Free energy of the four-level solid-on-solid model on the medial bow-tie lattice

The infinite medial bow-tie lattice has sites A to E in each cell (x,y). The bonds are A–B, A–C, A–D(0,−1), A–E(0,−1), B–C, B–C(−1,0), B–D, C–E, D–E, D–E(−1,0) and their translates, where a bare letter means cell 0. Each site has a height h = 0 to 3, with steps gᵢⱼ = |hᵢ − hⱼ|, and eᵢ is 1 at either wall (h = 0 or 3) and 0 between them. The Boltzmann weight has a factor (1/2)^gᵢⱼ for each bond and (2/3)^eᵢ for each site. Z sums these weights on a box of N sites with free boundaries. Bound p = lim (ln Z)/N, which is −βf per site.

Bounds are rounded outwards (lower ones down, upper ones up). Gaps and percentages come from the printed numbers.

Give the states 0, 1, 2, 3 independent probabilities (9/205, 176/205, 19/205, 1/205) on every site. By Gibbs–Bogoliubov, p is at least any state's entropy plus its mean log weight, here 0.5146 + 0.5395 ln(1/2) + (2/41) ln(2/3), so p ≥ 0.1208.

Order the sites by y, then x, then letter, and write the weight as a product of one factor W per site, which depends on that site and on a few earlier ones, its shield. Summing over the last site turns its W into a number R(shield), and so on backwards, so each site multiplies Z by between min R and max R. Moving a positive factor from some sites in one W to their translates in another leaves p unchanged, and can make R more even. Each site is numbered 0, and its shield 1, 2, … is the first k of its list.
A: E(0,−1), D(0,−1), C(−1,0), E(−1,0), D(1,−1)
B: A, C(−1,0), E(−1,0), D(1,−1), E(1,−1)
C: B, A, D(1,−1), E(1,−1), E(−1,0)
D: B, E(−1,0), C, D(−1,0), D(1,−1)
E: D, C, D(1,−1), E(1,−1), D(−1,0)
Shield states are listed up to reflecting the heights.

With nothing moved, only the sites that interact with site 0 matter.
A: W = (1/2)^(g₀₁ + g₀₂) · (2/3)^e₀, so R(00) = 2/3 + 1/4 + 1/16 + 1/96 = 95/96, R(01) = R(10) = 1/3 + 1/2 + 1/8 + 1/48 = 47/48, R(02) = R(13) = 1/6 + 2×1/4 + 1/24 = 17/24, R(03) = 2×1/12 + 2×1/8 = 5/12, R(11) = 1/6 + 1 + 1/4 + 1/24 = 35/24, R(12) = 2×1/12 + 2×1/2 = 7/6.
B: W = (1/2)^(g₀₁ + g₀₂) · (2/3)^e₀, so R(00) = 2/3 + 1/4 + 1/16 + 1/96 = 95/96, R(01) = R(10) = 1/3 + 1/2 + 1/8 + 1/48 = 47/48, R(02) = R(13) = 1/6 + 2×1/4 + 1/24 = 17/24, R(03) = 2×1/12 + 2×1/8 = 5/12, R(11) = 1/6 + 1 + 1/4 + 1/24 = 35/24, R(12) = 2×1/12 + 2×1/2 = 7/6.
C: W = (1/2)^(g₀₁ + g₀₂) · (2/3)^e₀, so R(00) = 2/3 + 1/4 + 1/16 + 1/96 = 95/96, R(01) = R(10) = 1/3 + 1/2 + 1/8 + 1/48 = 47/48, R(02) = R(13) = 1/6 + 2×1/4 + 1/24 = 17/24, R(03) = 2×1/12 + 2×1/8 = 5/12, R(11) = 1/6 + 1 + 1/4 + 1/24 = 35/24, R(12) = 2×1/12 + 2×1/2 = 7/6.
D: W = (1/2)^(g₀₁ + g₀₂) · (2/3)^e₀, so R(00) = 2/3 + 1/4 + 1/16 + 1/96 = 95/96, R(01) = R(10) = 1/3 + 1/2 + 1/8 + 1/48 = 47/48, R(02) = R(13) = 1/6 + 2×1/4 + 1/24 = 17/24, R(03) = 2×1/12 + 2×1/8 = 5/12, R(11) = 1/6 + 1 + 1/4 + 1/24 = 35/24, R(12) = 2×1/12 + 2×1/2 = 7/6.
E: W = (1/2)^(g₀₁ + g₀₂) · (2/3)^e₀, so R(00) = 2/3 + 1/4 + 1/16 + 1/96 = 95/96, R(01) = R(10) = 1/3 + 1/2 + 1/8 + 1/48 = 47/48, R(02) = R(13) = 1/6 + 2×1/4 + 1/24 = 17/24, R(03) = 2×1/12 + 2×1/8 = 5/12, R(11) = 1/6 + 1 + 1/4 + 1/24 = 35/24, R(12) = 2×1/12 + 2×1/2 = 7/6.
Hence 5/12 × 5/12 × 5/12 × 5/12 × 5/12 ≤ e^(5p) ≤ 35/24 × 35/24 × 35/24 × 35/24 × 35/24, and −0.876 ≤ p ≤ 0.378.

At k = 2, move factors from 2 of A to 0 of D; 1 of A to 0 of E; 1 of B to 0 of A; 2 of B to 0 of C; 2 of C to 0 of A; 1 of C to 0 of B; 1 of D to 0 of B and 2 of E to 0 of C.
A: W = (1/2)^(g₀₁ + g₀₂) · (2/3)^e₀ · (5/3)^(e₁ + e₂) · (5/9)^(2e₀), so R(00) = 0.572 + 0.694 + 0.174 + 0.009 = 1.449, R(01) = R(10) = 0.1715 + 0.8333 + 0.2083 + 0.0107 ≈ 1.224, R(02) = R(13) = 0.0857 + 2×0.4167 + 0.0214 = 0.9405, R(03) = 2×0.07144 + 2×0.34722 ≈ 0.8373, R(11) = 0.051 + 1 + 0.250 + 0.013 = 1.314, R(12) = 2×0.0257 + 2×0.5000 ≈ 1.051.
B: W = (1/2)^(g₀₁ + g₀₂) · (2/3)^e₀ · (9/5)^(−e₀ + e₁ + e₂) · (4/7)^e₀, so R(00) = 24/35 + 81/100 + 81/400 + 3/280 = 957/560, R(01) = R(10) = 4/21 + 9/10 + 9/40 + 1/84 = 223/168, R(02) = R(13) = 2/21 + 2×9/20 + 1/42 = 107/105, R(03) = 2×3/35 + 2×81/200 = 687/700, R(11) = 10/189 + 1 + 1/4 + 5/378 = 995/756, R(12) = 2×5/189 + 2×1/2 = 199/189.
C: W = (1/2)^(g₀₁ + g₀₂) · (2/3)^e₀ · (5/9)^(e₀ − e₁ − e₂) · (4/7)^e₀, so R(00) = 24/35 + 81/100 + 81/400 + 3/280 = 957/560, R(01) = R(10) = 4/21 + 9/10 + 9/40 + 1/84 = 223/168, R(02) = R(13) = 2/21 + 2×9/20 + 1/42 = 107/105, R(03) = 2×3/35 + 2×81/200 = 687/700, R(11) = 10/189 + 1 + 1/4 + 5/378 = 995/756, R(12) = 2×5/189 + 2×1/2 = 199/189.
D: W = (1/2)^(g₀₁ + g₀₂) · (2/3)^e₀ · (3/5)^e₀ · (7/4)^e₁, so R(00) = 161/128, R(01) = 7/20 + 7/8 + 7/32 + 7/320 = 469/320, R(02) = 35/32, R(03) = 2×7/80 + 2×7/32 = 49/80, R(10) = 67/80, R(11) = 11/8, R(12) = 11/10, R(13) = 5/8.
E: W = (1/2)^(g₀₁ + g₀₂) · (2/3)^e₀ · (3/5)^e₀ · (7/4)^e₂, so R(00) = 161/128, R(01) = 67/80, R(02) = 5/8, R(03) = 2×7/80 + 2×7/32 = 49/80, R(10) = 7/20 + 7/8 + 7/32 + 7/320 = 469/320, R(11) = 11/8, R(12) = 11/10, R(13) = 35/32.
Hence, rounding outwards, 0.8373 × 687/700 × 687/700 × 49/80 × 49/80 ≤ e^(5p) ≤ 1.449 × 957/560 × 957/560 × 469/320 × 469/320, and −0.240 ≤ p ≤ 0.442.

Next, arbitrary moved factors are optimized for each side separately, the lower one by a local search. The upper bound is then the Markov entropy decomposition, which replaces the entropy per site by that of a site given its shield. Gaps are relative to Δ = p + 0.5493, the gain over uniformly random states, which is 0.741 at the midpoint of the best bounds.
k | shield states | p ≥ | p ≤ | gap/Δ | time
2 | 40 | 0.155 | 0.276 | 16% | 0.3 s
3 | 160 | 0.171 | 0.224 | 7.2% | 0.5 s
4 | 640 | 0.174 | 0.211 | 5.0% | 2 s
5 | 2,560 | 0.182 | 0.201 | 2.6% | 27 s

The Bethe approximation, 0.1673, lies 2.0% of Δ below the best lower bound. At k = 3, the upper bound is 0.378 with nothing moved, 0.298 with one-site factors and 0.224 with pairs, as with all factors.

The local distribution that attains the k = 5 upper bound has, uncertified, ⟨gᵢⱼ⟩ = 0.358 and ⟨eᵢ⟩ = 0.069, against 0.270 and 0.049 in the product state.